Error bounds on the dipole moment μ_y of cytosine

Cytosine, C₄H₅N₃O, is the planar ring NH–C(O)–N–C(NH₂)–CH–CH, numbered 1 to 6 in that order, with O7 on C2 and N8 on C4. The ring atoms lie on a circle in the yz plane, with z pointing from its centre to N1 and numbers increasing from +z towards +y, and outside bonds are radial (120° angles within substituents). It has N1–C2 = 1.41, C2–N3 = 1.39, N3–C4 = 1.32, C4–C5 = 1.44, C5–C6 = 1.36, C6–N1 = 1.36, C2–O7 = 1.22, C4–N8 = 1.35, N–H = 1.01 and C–H = 1.09 Å. Ĥ is the Coulomb Hamiltonian of 10 π electrons (48 more are frozen) in 8 orbitals: π₁² π₂² π₃² π₄² π₅² of Hartree–Fock (RHF) in cc-pVDZ, and the 3 virtual π combinations closest to the STO-3G space. Its rounded integrals define a finite-basis problem, not the continuum one. Energies are in mEh, with totals counted from E(RHF) = −392.645 Eh. The Fock levels are π₁ −616 (28% on N1), π₂ −534 (43% on N8), π₃ −479 (36% on O7), π₄ −377 (41% on N8), π₅ −331 (30% on C5), π₆ 193 (37% on C6), π₇ 269 (38% on C2) and π₈ 427 (23% on C4). Percentages are uncertified weights of orbitals on atoms and, below, of vectors in excitations i → a of the RHF determinant (only the largest are listed).

ψ is the lowest of 1176 ¹A′ states (in Cs), and A is the dipole moment μ_y, Σqy over all charges q, about the centre of nuclear charge (in D). Operators are projected on these states. Atomic orbitals are the valence STO-3G functions, projected on the active orbitals and Löwdin-orthogonalized. Enclose ⟨A⟩ in ψ from the means E, a and standard deviations σ, Δ of Ĥ, A in trial states φ: the normalized Møller–Plesset wavefunctions through a given order. A sharp floor under the second level may be used. Bounds are rounded outwards. Widths are taken from the printed bounds; other table entries, intermediate steps and diagnostics use unrounded values.

As an exception, ratios quoted in the text come from the printed numbers. Bounds on sin θ and the margin after ± are rounded up, and the worst-case cos θ down.

The one-electron matrix of A has the rounded eigenvalues −9.58, −4.59, −4.23, 1.08, 1.15, 1.32, 7.03, 7.24, and the frozen electrons add −2.68. Filling the unrounded ones from either end with 5 pairs gives A₋ = −35.1 ≤ A ≤ A₊ = 33. Shell by shell, RHF gives −2.680 (frozen electrons) − 2×0.421 (π₁) + 2×0.338 (π₂) − 2×2.394 (π₃) + 2×0.409 (π₄) − 2×0.105 (π₅) ≈ −7.03. The determinant's Δ² = 2×2.78² (π₅ → π₇) + 2×1.60² (π₅ → π₆) + 2×1.42² (π₃ → π₇) + 2×1.29² (π₃ → π₆) + 2×1.15² (π₄ → π₆) + 2×1.11² (π₂ → π₆) + … ≈ 6.01², and its σ² = 238² is 6.3% π₃² → π₇², 5.5% π₅² → π₇² and 5.2% π₄ π₅ → π₆ π₈. The second ¹A′ level (74% π₅ → π₆), rounded down, is β = 205. A verified Cholesky factorization of Ĥ − β plus a rank-one term proves that only ψ lies below it (this step needs the whole matrix, and is not timed below).

Write ψ = φ cos θ + χ sin θ, with χ ⊥ φ. Any admixture of levels above β adds to the spread of φ's energy, so (Temple, Eckart) tan θ ≤ σ/(β − E), which for order 1 is 90.77/(205 + 49.9): at worst, sin θ = 0.3355 and cos θ = 0.9420. If B ⪰ 0 has mean b in φ, Cauchy–Schwarz gives ⟨B⟩ ≥ ⟨ψ|B|φ⟩²/b ≥ (b cos θ − Δ sin θ)²/b for a positive bracket (Weinhold). Here a = −6.96 and Δ = 5.660. For B = A + 35.1 the bracket is 28.14×0.9420 − 5.660×0.3355 = 24.61, so ⟨A⟩ ≥ −35.1 + 24.61²/28.14 ≈ −13.6. For B = 33 − A the bracket is 39.96×0.9420 − 5.660×0.3355 = 35.74, so ⟨A⟩ ≤ 33 − 35.74²/39.96 ≈ 1.1. Without Δ, the bound a ± (A₊ − A₋) sin θ = −6.96 ± 22.9 is 3.1 times as wide.

The same steps for each trial state, with the milliseconds taken to find it, give:
φ | dimension | ms | E | σ | a | Δ | sin θ ≤ | lower | upper
RHF | 1 | <0.1 | 0.0 | 238 | −7.03 | 6.01 | 0.759 | −28.4 | 21.5
order 1 | 136 | 1 | −49.9 | 90.8 | −6.96 | 5.66 | 0.336 | −13.6 | 1.1
order 2 | 901 | 2 | −57.8 | 45.2 | −6.70 | 5.63 | 0.170 | −9.4 | −3.7
order 3 | 1176 | 2 | −59.9 | 24.5 | −6.52 | 5.62 | 0.0921 | −7.8 | −5.1
order 4 | 1176 | 3 | −60.4 | 13.7 | −6.43 | 5.61 | 0.0516 | −7.1 | −5.7
order 6 | 1176 | 4 | −60.6 | 4.36 | −6.35 | 5.61 | 0.0165 | −6.55 | −6.15
order 8 | 1176 | 5 | −60.7 | 1.34 | −6.33 | 5.61 | 0.00504 | −6.39 | −6.27

The RHF value, −7.026, is first excluded by order 6, and order 8 proves that correlation in this space raises ⟨A⟩ by 0.63 to 0.76 D. ⟨A⟩ is negative, as order 2 is the first to prove. The width at order 8 is 17% of 0.700, the distance from RHF's −7.026 to the uncertified true −6.326.

Diagonalization (uncertified) gives E₀ = −60.67 and ⟨A⟩ = −6.326, and locates the slack. For some of the trial states, the table compares the bound on sin θ that an exact E₀ would allow with the true value, and then shows what the error χ is made of and how much it changes ⟨A⟩:
φ | E − E₀ | Eckart's √((E − E₀)/(β − E₀)) | true sin θ | χ | cosine of χ and (A − a)φ | linear term, sin 2θ ⟨χ, Aφ⟩ | ⟨A⟩ − a
order 1 | 11 | 0.21 | 0.13 | 54% doubles | 0.41 | 0.62 | 0.64
order 2 | 2.8 | 0.11 | 0.073 | 41% singles | 0.45 | 0.36 | 0.37
order 3 | 0.81 | 0.056 | 0.040 | 41% singles | 0.43 | 0.19 | 0.19
order 4 | 0.25 | 0.031 | 0.022 | 39% singles | 0.40 | 0.099 | 0.099
order 6 | 0.023 | 0.0094 | 0.0065 | 34% singles | 0.34 | 0.025 | 0.025

At order 2, the bound on sin θ is 2.3 times the truth: it allows for an error only 266 above E₀, while the root-mean-square excitation is 623.

With order 8's sin θ ≤ 0.00504, other observables are bounded too:
observable | range | RHF | a | Δ | lower | upper
C2–O7 spin correlation, the scalar product of the π spins on the two atoms | [−0.75, 0.25] | −0.2165 | −0.2895 | 0.366 | −0.2932 | −0.2857
electric field gradient at N3, Σq(3x² − r²)/r⁵ over all other charges q, about that nucleus (in a.u.) | [−2.29, 2.73] | 0.087 | 0.191 | 1.54 | 0.175 | 0.207